Casimir inequalities for a spin-(2, ½, ½) Heisenberg strip with three sites, three pentagons and two hexagons per cell

Each cell n ∈ ℤ has spins aₙ, bₙ and cₙ of lengths 2, ½ and ½ (ħ = 1), and

H = Σₙ [4 (aₙ·bₙ + cₙ·aₙ₊₂ + aₙ·aₙ₊₁ + bₙ·cₙ) + bₙ·cₙ₊₁].

Bound the ground-state energy per cell, e, in exact rationals by adding angular momenta.

Bounds and percentage ranges are rounded outwards (lower ends down, upper ends up). The gap and percentages come from the printed bounds.

Averaged over n, let x = ⟨aₙ·bₙ + cₙ·aₙ₊₂⟩/2, y = ⟨aₙ·aₙ₊₁⟩, z = ⟨bₙ·cₙ⟩ and u = ⟨bₙ·cₙ₊₁⟩, so that e = 8x + 4y + 4z + u. A block here is two groups of spins, with one coupling inside each and one between them. The pairs in a group of total length A add up to [A(A + 1) − Σs(s + 1)]/2, and groups of lengths A ≥ B have a scalar product in [−B(A + 1), AB]. A block's lowest level, averaged over its images under the lattice's symmetries, is a linear inequality on the means, and a linear program combines these.

Single bonds give x ≥ −3/2, y ≥ −6, z ≥ −3/4 and u ≥ −3/4, so e ≥ −12 − 24 − 3 − 3/4 = −159/4 = −39.75.

Blocks of three spins:
- b₁·(a₁ + c₁) ≥ −½×(5/2 + 1), so x + z ≥ −7/4 (the last optimum had −9/4).
- b₁·(a₁ + c₂) ≥ −½×(5/2 + 1), so x + u ≥ −7/4 (was −9/4).
- a₂·(a₁ + a₃) ≥ −2×(4 + 1), so y ≥ −5 (was −6).
Then e = 3x + 4(x + z) + (x + u) + 4y ≥ −9/2 − 7 − 7/4 − 20 = −133/4 = −33.25. An optimal point is x = −3/2, y = −5, z = −1/4, u = −1/4.

Blocks of four spins:
- a₂·(a₁ + b₂ + a₃) ≥ −2×(9/2 + 1), so x + 2y ≥ −11 (was −23/2).
Then e = x + 2(x + 2y) + 4(x + z) + (x + u) ≥ −3/2 − 22 − 7 − 7/4 = −129/4 = −32.25. An optimal point is x = −3/2, y = −19/4, z = −1/4, u = −1/4.

Blocks of up to five spins:
- a₃·(c₁ + a₂ + b₃ + a₄) ≥ −2×(5 + 1), so x + y ≥ −6 (was −25/4).
- b₁·(a₁ + c₁ + c₂) ≥ −½×(3 + 1), so x + z + u ≥ −2.
Then e = 4(x + y) + 3(x + z) + (x + z + u) ≥ −24 − 21/4 − 2 = −125/4 = −31.25. An optimal point is x = −1, y = −5, z = −3/4, u = −1/4. Such blocks of six gain nothing in x, y, z and u alone.

Bring in the uncoupled p = ⟨bₙ·aₙ₊₁ + cₙ·aₙ₊₁⟩/2, q = ⟨aₙ·bₙ₊₁ + cₙ·aₙ₊₃⟩/2 and r = ⟨cₙ·bₙ₊₂⟩, which must cancel in the end:
- With a₂ + b₂ of length 3/2 or 5/2, (a₁ + a₃)·(a₂ + b₂) + 2 a₂·b₂ is at least −15/2 − 3 = −21/2 or −25/2 + 2 = −21/2, so 2x + 2y + p + q ≥ −21/2.
- With c₁ + a₃ of length 3/2 or 5/2, 5 (c₁ + a₃)·(a₂ + b₃ + a₄) + 11 c₁·a₃ is at least −165/4 − 33/2 = −231/4 or −275/4 + 11 = −231/4, so 16x + 10y + 5p + 5q + 5r ≥ −231/4.
- With c₁ + a₃ + b₃ of length 1, 2 or 3, 2 (a₂ + a₄)·(c₁ + a₃ + b₃) + 5 (c₁·a₃ + c₁·b₃ + a₃·b₃) is at least −10 − 55/4 = −95/4, −20 − 15/4 = −95/4 or −30 + 45/4 = −75/4, so 10x + 4y + 4p + 4q + 5r ≥ −95/4.
- With b₁ + c₁ of length 0 or 1, −a₂·(b₁ + c₁) + 2 b₁·c₁ is at least 0 − 3/2 = −3/2 or −2 + 1/2 = −3/2, so z − p ≥ −3/4.
- With c₁ + a₂ of length 3/2 or 5/2, −5 b₃·(c₁ + a₂) + c₁·a₂ is at least −15/4 − 3/2 = −21/4 or −25/4 + 1 = −21/4, so p − 5q − 5r ≥ −21/4.
Then e = (1/4)(2x + 2y + p + q) + (1/4)(16x + 10y + 5p + 5q + 5r) + (1/4)(10x + 4y + 4p + 4q + 5r) + (x + z + u) + 3(z − p) + (1/2)(p − 5q − 5r) ≥ −21/8 − 231/16 − 95/16 − 2 − 9/4 − 21/8 = −239/8 = −29.875. An optimal point is x = −1, y = −39/8, z = −11/24, u = −13/24, p = 7/24, q = 23/24, r = 3/20.

Bring in the uncoupled t = ⟨aₙ·aₙ₊₂⟩, which must cancel in the end:
- With c₁ + a₂ + b₃ + a₄ of length 0, 1, 2, 3, 4 or 5, 5 a₃·(c₁ + a₂ + b₃ + a₄) + 2 (c₁·a₂ + c₁·b₃ + c₁·a₄ + a₂·b₃ + a₂·a₄ + b₃·a₄) is at least −27/2, −53/2, −75/2, −83/2, −87/2 or −87/2, so 5x + 5y + 2p + 2q + r + t ≥ −87/4.
- Of the 15 choices of length for c₁ + a₃ + b₃ and a₂ + a₄, 4 (a₂ + a₄)·(c₁ + a₃ + b₃) + 10 (c₁·a₃ + c₁·b₃ + a₃·b₃) + a₂·a₄ is least at (1, 3), (1, 4) and (2, 4), the first giving −16 − 55/2 + 0 = −87/2, so 20x + 8y + 8p + 8q + 10r + t ≥ −87/2.
- With c₁ + a₂ and b₃ + a₄ of lengths (3/2, 3/2), (3/2, 5/2), (5/2, 3/2) or (5/2, 5/2), −5 (c₁ + a₂)·(b₃ + a₄) + 3 c₁·a₂ + 5 b₃·a₄ is at least −45/4 − 9/2 − 15/2 = −93/4, −75/4 − 9/2 + 5 = −73/4, −75/4 + 3 − 15/2 = −93/4 or −125/4 + 3 + 5 = −93/4, so 8p − 10q − 5r − 5t ≥ −93/4.
- c₁·b₃ ≤ ½×½, so r ≤ 1/4.
Then e = (7/30)(10x + 4y + 4p + 4q + 5r) + (2/5)(5x + 5y + 2p + 2q + r + t) + (2/15)(20x + 8y + 8p + 8q + 10r + t) + (x + u) + 4(z − p) + (26/75)(p − 5q − 5r) + (8/75)(8p − 10q − 5r − 5t) − (19/30)r ≥ −133/24 − 87/10 − 29/5 − 7/4 − 3 − 91/50 − 62/25 − 19/120 = −117/4 = −29.25. An optimal point is x = −3/2, y = −9/2, z = 1/4, u = −1/4, p = 1, q = 1, r = 1/4, t = 4.

All two-group blocks of up to six among nine consecutive spins (ordered a₁, b₁, c₁, a₂, …), with 17 unknowns, stay at −117/4. The uncoupled p, q, r and t were picked with hindsight, by trying subsets of the means in this program's certificate.

From above, take products of blocks in which two groups at full length are coupled to their least total spin. The projection theorem gives the moments, and a bond between blocks has their product. Periods of 1, 2 and 3 cells were searched.
- Single spins, repeated every two cells: point a₁, b₂, c₂ up and b₁, c₁, a₂ down. Then x = −1, y = −4, z = 1/4 and u = −1/4, so e ≤ −93/4 = −23.25.
- Pairs: nothing lower was found.
- Up to five spins: nothing lower was found.

Numerically, locally translation-invariant density matrices on 8 spins certify e ≥ −28.297 (1 s for the best cluster tried), and a matrix-product state of bond dimension 32 certifies e ≤ −27.360 (2 s). The gap between the rational bounds −117/4 and −93/4 is 6.00, about 22% of |e| ≈ 27.360. By the numerical bounds, the rational lower bound's own error is 15 to 32% of that gap.

The matrix-product state has x = −1.3115, y = −4.3610, z = 0.1937, u = −0.1998, p = 0.9136, q = 0.9303, r = 0.2491 and t = 3.2613 (uncertified). Its excess over −117/4, which includes its own error, is the sum of each inequality's slack times its multiplier:

inequality | slack | multiplier | product
10x + 4y + 4p + 4q + 5r ≥ −95/4 | 1.8121 | 7/30 | 0.4228
5x + 5y + 2p + 2q + r + t ≥ −87/4 | 0.5857 | 2/5 | 0.2343
20x + 8y + 8p + 8q + 10r + t ≥ −87/2 | 2.8855 | 2/15 | 0.3847
x + u ≥ −7/4 | 0.2387 | 1 | 0.2387
z − p ≥ −3/4 | 0.0301 | 4 | 0.1204
p − 5q − 5r ≥ −21/4 | 0.2666 | 26/75 | 0.0924
8p − 10q − 5r − 5t ≥ −93/4 | 3.7038 | 8/75 | 0.3951
r ≤ 1/4 | 0.0009 | 19/30 | 0.0006

These products, from the rounded means, add up to 1.8890.

With coupling J on the u bonds, e = 8x + 4y + 4z + Ju. Leaving out the uncoupled pairs, the inequalities above give:

J | optimal x, y, z, u | e ≥
0 to 4 | −1, −5, −3/4, −1/4 | −31 − (1/4)J
4 to 16 | −1, −5, −1/4, −3/4 | −29 − (3/4)J